A copper complex with 22 nuclei, in a field

An electron spin 1/2 has H = 300 Sᶻ + Σ A S·I (model values, MHz) with 8 × ³⁵Cl (I = 3/2, A = 12), 8 × ³⁵Cl (I = 3/2, A = 6), 1 × ¹H (I = 1/2, A = 4), 4 × ³¹P (I = 1/2, A = 3) and 1 × ⁶³Cu (I = 3/2, A = −60). Bound the lowest energy E at M = Sᶻ + Σ Iᶻ = −39/2, −1/2 and 17/2.

Bounds are rounded outwards (lower ones down, upper ones up), and the pieces' minima and the coefficients in Hψ/ψ are rounded down. Gains and percentages come from the printed bounds.

A star of bonds has no sign problem, so by Perron–Frobenius each group's total spin K is maximal in the lowest state, K = (12, 12, 1/2, 2, 3/2). Give each a piece A S·K + βSᶻ − μm, with m = Sᶻ + Kᶻ. These sum to H − μM if Σβ = 300 + 4μ, and then E ≥ μM + the sum of their minima. Their lower Breit–Rabi levels are −A/4 − μm − ½√(A²(K+½)² + 2Aβm + β²), or AK/2 ± β/2 − μm in the stretched states m = ±(K+½). With μ = 0, β = (168, 84, 21, 27, 0) gives E ≥ −158.798 − 79.399 − 11.689 − 16.784 − 45.000 = −311.67 at every M.

Barta's bound is E ≥ min Hψ/ψ for any ψ > 0, with the off-diagonal elements made negative. View a group as 2K qubits with n up, and take ψ = Π zⁿ. To the diagonal energy, flip-flops add −Σ|A|z(2K − n)/2 with the electron up, and −Σ|A|n/(2z) with it down.

M = −39/2. The basis state Sᶻ = −1/2, Kᶻ = (−3, −12, −1/2, −2, −3/2) gives E ≤ −(300 − 12×3 − 6×12 − 4×1/2 − 3×2 + 60×3/2)/2 = −137. With μ = −6 the minima are:
  A = 12, β = 194, at m = −9/2: −3 − 27 − ½√(150² − 20952 + 194²) ≥ −128.975
  A = 6, β = 104, at m = −21/2: −1.5 − 63 − ½√(75² − 13104 + 104²) ≥ −93.384
  A = 4, β = −3, at m = −1 (stretched): 1 + 1.5 − 6 ≥ −3.500
  A = 3, β = 2, at m = −5/2 (stretched): 3 − 1 − 15 ≥ −13.000
  A = −60, β = −21, at m = −2 (stretched): −45 + 10.5 − 12 ≥ −46.500
So E ≥ −128.975 − 93.384 − 3.500 − 13.000 − 46.500 + 117 = −168.359. With z = (1.1, 0.36, 1, 1, 1), Hψ/ψ is at least:
  electron up, Σn = 8: −199.32 + 12.6n₁ + 4.08n₂ + 4n₃ + 3n₄, least at (0, 0, 1, 4, 3): −183.32
  electron down, Σn = 9: −83 − 11.455n₁ − 11.334n₂ − 4n₃ − 3n₄, least at (9, 0, 0, 0, 0): −186.095
So E ≥ −186.095 by Barta. Diagonalizing 440 states certifies [−166.521, −166.520], with ⟨Kᶻ⟩ ≈ (−4.69, −10.78, −0.48, −1.96, −1.22).

M = −1/2. The basis state Sᶻ = −1/2, Kᶻ = (12, −8, −1/2, −2, −3/2) gives E ≤ −(300 + 12×12 − 6×8 − 4×1/2 − 3×2 + 60×3/2)/2 = −239. With μ = −3.2 the minima are:
  A = 12, β = 134, at m = 15/2: −3 + 24 − ½√(150² + 24120 + 134²) ≥ −106.060
  A = 6, β = 155, at m = −9/2: −1.5 − 14.4 − ½√(75² − 8370 + 155²) ≥ −88.839
  A = 4, β = 2.2, at m = −1 (stretched): 1 − 1.1 − 3.2 ≥ −3.300
  A = 3, β = 8, at m = −3/2: −0.75 − 4.8 − ½√(7.5² − 72 + 8²) ≥ −9.024
  A = −60, β = −12, at m = −1: 15 − 3.2 − ½√(120² − 1440 + 12²) ≥ −45.437
So E ≥ −106.060 − 88.839 − 3.300 − 9.024 − 45.437 + 1.6 = −251.06. With z = (2.3, 2.1, 1, 1, 1), Hψ/ψ is at least:
  electron up, Σn = 27: −497.4 + 19.8n₁ + 9.3n₂ + 4n₃ + 3n₄, least at (0, 19, 1, 4, 3): −304.7
  electron down, Σn = 28: −83 − 8.609n₁ − 4.429n₂ − 4n₃ − 3n₄, least at (24, 4, 0, 0, 0): −307.332
So E ≥ −307.332 by Barta. Diagonalizing 1872 states certifies [−249.232, −249.231], with ⟨Kᶻ⟩ ≈ (7.89, −4.27, −0.42, −1.88, −1.36).

M = 17/2. The basis state Sᶻ = −1/2, Kᶻ = (12, 1, −1/2, −2, −3/2) gives E ≤ −(300 + 12×12 + 6×1 − 4×1/2 − 3×2 + 60×3/2)/2 = −266. With μ = −2.7 the minima are:
  A = 12, β = 112, at m = 21/2: −3 + 28.35 − ½√(150² + 28224 + 112²) ≥ −100.416
  A = 6, β = 171.2, at m = 1/2: −1.5 + 1.35 − ½√(75² + 1027.2 + 171.2²) ≥ −94.968
  A = 4, β = 5, at m = 0: −1 − ½√(4² + 5²) ≥ −4.202
  A = 3, β = 11, at m = −5/2 (stretched): 3 − 5.5 − 6.75 ≥ −9.250
  A = −60, β = −10, at m = −2 (stretched): −45 + 5 − 5.4 ≥ −45.400
So E ≥ −100.416 − 94.968 − 4.202 − 9.250 − 45.400 − 22.95 = −277.186. With z = (3.4, 7.8, 1.4, 1, 1), Hψ/ψ is at least:
  electron up, Σn = 36: −1067 + 26.4n₁ + 26.4n₂ + 4.8n₃ + 3n₄, least at (24, 4, 1, 4, 3): −311
  electron down, Σn = 37: −83 − 7.765n₁ − 3.385n₂ − 3.429n₃ − 3n₄, least at (24, 12, 1, 0, 0): −313.409
So E ≥ −313.409 by Barta. Diagonalizing 1320 states certifies [−274.939, −274.938], with ⟨Kᶻ⟩ ≈ (10.11, 2.50, −0.37, −1.85, −1.42).

Each bound's distance from the upper end of E's enclosure, relative to that end's gain below the basis state. The last two bounds optimize a log ψ that is quadratic in the n's:
M | gain | pieces | Barta | quadratic, lower | quadratic, upper
−39/2 | 29.52 | 6.2% | 66% | −166.569 (0.17%) | −166.520 (<0.01%)
−1/2 | 10.231 | 18% | 568% | −252.39 (31%) | −249.213 (0.18%)
17/2 | 8.938 | 25% | 430% | −278.64 (41%) | −274.913 (0.28%)